Closed-form bounds for hexaphene in the Hubbard model

The molecule is C₂₆H₁₆, with the SMILES c1ccc2cc3cc4c(ccc5cc6ccccc6cc54)cc3cc2c1. Its 26 carbons, numbered in that order, have one π orbital each, and the 31 bonds are 1–2–…–21, 22–23–24–25–26, 1–26, 4–25, 6–23, 8–21, 9–22, 12–21 and 14–19. The Hamiltonian is H = −t Σ hᵢⱼ + U Σ nᵢ↑nᵢ↓, where hᵢⱼ = Σσ (c†ᵢσ cⱼσ + h.c.) hops along a bond. Here t = 1 and U = 6, so energies are in units of t.

We bracket E₀, the lowest energy of this finite lattice model with 26 π electrons, from the bond graph and its spectrum. Working figures are rounded, while bounds come from interval arithmetic.

Bounds are rounded outwards (lower ones down, upper ones up), and working figures to the nearest. Gaps and percentages come from the printed bounds.

The graph is bipartite, with the 13 atoms 1, 3, 5, 7, 9, 11, 13, 15, 17, 19, 21, 23 and 25 on one sublattice and 13 on the other, so by Lieb's theorem the ground state has spin 0. Its adjacency matrix A has no zero eigenvalues, and the eigenvalues are ±x, where y = x² solves y¹³ − 31y¹² + 419y¹¹ − … − 169 = 0. So x = 2.5296, 2.3618, 2.1333, 1.8341, 1.5345, 1.4791, 1.3616, 1.1897, 1.1271, 1, 0.8231, 0.4856 and 0.3357. Dropping the repulsion gives E₀ ≥ −2Σx ≥ −36.391.

At half filling the repulsion equals 3Σ(nᵢ − 1)². Give each atom all of its repulsion and half of each hop. Its d neighbours act as one orbital with hopping √d/2, so that star's lowest energy is 1.5 − √(2.25 + d). With 16 of degree 2 and 10 of degree 3, E₀ ≥ −16×0.5616 − 10×0.7913 = −16.8986.

Langer and Mattis's bound splits H − 39 by spin, into two copies of Tσ + 1.5Σsᵢ(nᵢσ − ½), where Tσ is one spin's hopping and sᵢ = 2nᵢ,−σ − 1 = ±1 is conserved. With s the diagonal matrix of those signs, each is at least −½tr√(A² + 2.25 − 1.5(As + sA)). Changing sign on one sublattice reverses only the last term, so by concavity it can be dropped:
E₀ ≥ 39 − tr√(A² + 2.25) ≈ 39 − 2(2.9409 + 2.7979 + 2.6079 + 2.3694 + 2.1459 + 2.1066 + 2.0258 + 1.9145 + 1.8763 + 1.8028 + 1.7110 + 1.5766 + 1.5371) = −15.8254, and the certified bound is E₀ ≥ −15.826.

Counting closed walks avoids the eigenvalues. From tr A² = 62, Jensen's inequality gives E₀ ≥ 39 − 26√(31/13 + 2.25) ≥ −16.974. The graph has 31 bonds, 46 two-bond paths, 67 three-bond paths, 10 three-armed stars and six 6-cycles, so tr A⁴ = 2×31 + 4×46 = 246 and tr A⁶ = 2×31 + 12×46 + 6×67 + 12×10 + 12×6 = 1208. The Gauss rule with these moments of y = x² has nodes at the roots of 638y² − 4039y + 3595, 1.0714 and 5.2593, with weights 17.8471 and 8.1529. It can only overestimate √(y + 2.25), whose fourth derivative is negative, so E₀ ≥ −15.868, which recovers 96% of the 1.148 that Jensen lost.

For upper bounds, let the two spins fill the negative levels of −A with opposite staggered potentials ±Δ. At Δ = 2.6, with ω = √(x² + Δ²), each eigenvalue ±x contributes −x²/ω to the hopping energy and Δ/ω to the total staggered moment.

x | eigenvalues | ω | x²/ω | Δ/ω
2.5296 | 2 | 3.6275 | 1.7640 | 0.7167
2.3618 | 2 | 3.5126 | 1.5880 | 0.7402
2.1333 | 2 | 3.3632 | 1.3532 | 0.7731
1.8341 | 2 | 3.1818 | 1.0572 | 0.8171
1.5345 | 2 | 3.0191 | 0.7799 | 0.8612
1.4791 | 2 | 2.9913 | 0.7314 | 0.8692
1.3616 | 2 | 2.9350 | 0.6317 | 0.8859
1.1897 | 2 | 2.8593 | 0.4950 | 0.9093
1.1271 | 2 | 2.8338 | 0.4483 | 0.9175
1.0000 | 2 | 2.7857 | 0.3590 | 0.9333
0.8231 | 2 | 2.7272 | 0.2484 | 0.9534
0.4856 | 2 | 2.6450 | 0.0892 | 0.9830
0.3357 | 2 | 2.6216 | 0.0430 | 0.9918

The hopping energy is −19.1766, and the moment per atom is m = 0.87321. Each atom's double occupancy is (1 − mᵢ²)/4, and uneven moments only lower the total, so this spin-density wave's repulsion is at most 39(1 − m²) ≈ 9.2627, and E₀ ≤ −9.913. A self-consistent unrestricted determinant reaches −9.934, with |n↑ − n↓| = 0.89 (1, 2, 3, 5, 7, 10, 11, 13, 15, 16, 17, 18, 20, 22, 24, 26) and 0.84 (4, 6, 8, 9, 12, 14, 19, 21, 23, 25) on the atoms in brackets.

A product of singlets puts the six-electron ground state on the hexagons {1, 2, 3, 4, 25, 26}, {6, 7, 8, 9, 22, 23} and {12, 13, 14, 19, 20, 21} (at most −2.6485 each) and the two-electron one on 10–11, 15–16 and 17–18 (3 − √13 = −0.6056 each), and leaves one electron on each of atoms 5 and 24. The other 10 bonds average to zero, so E₀ ≤ −9.762.

With the unrestricted determinant, −15.826 ≤ E₀ ≤ −9.934, a gap of 59% of that state's binding energy from separate atoms. The ground state is also a trial state at any other U′, with energy E₀ + (U′ − 6)D, where D = Σ⟨nᵢ↑nᵢ↓⟩. Langer and Mattis's bound is −26.229 at U′ = 2 and −5.976 at U′ = 20, so (−5.976 + 9.934)/14 ≤ D ≤ (−9.934 + 26.229)/4. The mean double occupancy D/26 therefore lies between 0.010 and 0.157.